Frustrating spins 1/2 on a 13-site fragment of the kagome lattice

All 13 sites have spin s = 1/2. H = Σ J Sᵢ·Sⱼ over 16 bonds:
J = 1 on 1–3, 2–4, 3–5, 4–6, 5–7, 6–7, 7–8, 7–9, 8–10, 9–11, 10–12, 11–13
J = x on 1–2, 5–6, 8–9, 12–13
As x rises from 0, bound the first point x* at which the ground state's total spin changes.

Bounds are rounded outwards (lower ones down, upper ones up), and the intercepts and slopes of the states' lines are rounded up. Percentages come from the printed bounds.

Write H = A + xB. For x ≤ 0, Lieb–Mattis applies to the sublattices {1,2,5,6,8,9,12,13} and {3,4,7,10,11}, of spins 8×1/2 = 4 and 5×1/2 = 5/2, so S = 3/2. Let E be the lowest energy with S = 3/2, and F that of the other 6 sectors. Certified diagonalization (0.2 s) gives, at x = 0:
S | multiplets | energy ≥ | slope ⟨B⟩ ≤
1/2 | 429 | −4.964 | −0.305
3/2 | 572 | −5.250 | 0.551
5/2 | 429 | −4.091 | 0.686
7/2 | 208 | −2.688 | 0.887
9/2 | 65 | −1.208 | 0.987
The 2 sectors left out have energy ≥ 0.334.

Split B into solvable pieces:
  S₁·S₂ ≥ −(1/2)×(1/2 + 1) = −0.75; likewise S₁₂·S₁₃
  S₅·S₆ ≥ −(1/2)×(1/2 + 1) = −0.75; likewise S₈·S₉
So B ≥ −2×0.75 − 2×0.75 = −3. By Weyl, F ≥ −4.964 − 3x while E's state at x = 0 gives E ≤ −5.249 + 0.551x, so x* ≥ 0.285/3.551 ≥ 0.0802.

E and F are concave, so they lie above their chords and below their states' lines ⟨A⟩ + x⟨B⟩. The spin holds while one of E's lines is under F's chords, and has changed once one of F's lines is under E's chords. A coarse scan first finds the spin changed at x = 0.5, so start there.
x = 0.5: E ≥ −5.047 with line −5.156 + 0.221x, and F ≥ −5.187 (S = 1/2) with line −4.887 − 0.597x.
  −5.156 + 0.221x minus F's chord is −0.192 at 0 and 0.1415 at 0.5, so x* ≥ 0.5×0.192/0.3335 ≥ 0.287.
  −4.887 − 0.597x minus E's chord is 0.363 at 0 and −0.1385 at 0.5, so x* ≤ 0.5×0.363/0.5015 ≤ 0.362.
x = 0.32: E ≥ −5.101 with line −5.218 + 0.372x, and F ≥ −5.09 (S = 1/2) with line −4.934 − 0.482x.
  [0, 0.32] is safe: at worst, at 0.32, −5.098 < −5.090.
  −5.218 + 0.372x minus F's chord is −0.00896 at 0.32 and 0.155 at 0.5, so x* ≥ 0.32 + 0.18×0.00896/0.16396 ≥ 0.3298.
  −4.934 − 0.482x minus E's chord is 0.01276 at 0.32 and −0.128 at 0.5, so x* ≤ 0.32 + 0.18×0.01276/0.14076 ≤ 0.3364.
x = 0.34: E ≥ −5.093 with line −5.2142 + 0.3567x, and F ≥ −5.0989 (S = 1/2) with line −4.9305 − 0.4949x.
  −5.2142 + 0.3567x minus F's chord is −0.010056 at 0.32 and 0.005978 at 0.34, so x* ≥ 0.32 + 0.02×0.010056/0.016034 ≥ 0.3325.
  −4.9305 − 0.4949x minus E's chord is 0.012132 at 0.32 and −0.005766 at 0.34, so x* ≤ 0.32 + 0.02×0.012132/0.017898 ≤ 0.3336.
x = 0.333: E ≥ −5.0955 with line −5.2159 + 0.3618x, and F ≥ −5.0954 (S = 1/2) with line −4.9319 − 0.4907x.
  [0.32, 0.333] is safe: at worst, at 0.333, −5.09542 < −5.09540.
  −5.2159 + 0.3618x minus F's chord is −0.0000206 at 0.333 and 0.006012 at 0.34, so x* ≥ 0.333 + 0.007×0.0000206/0.0060326 ≥ 0.3330.
  −4.9319 − 0.4907x minus E's chord is 0.0001969 at 0.333 and −0.005738 at 0.34, so x* ≤ 0.333 + 0.007×0.0001969/0.0059349 ≤ 0.3333.

So 0.3330 ≤ x* ≤ 0.3333. The width is 0.090% of the lower end, and Weyl's bound reached 24% of that end. To first order in x, S = 1/2 would cross at (−4.964 + 5.25)/(0.551 + 0.305) ≈ 0.334. Classical spins start to cant near 0.146. Further diagonalization finds a ground state with S = 1/2 at x = 0.334, 0.5, 1, 1.5, 2, 3, 5 and 10.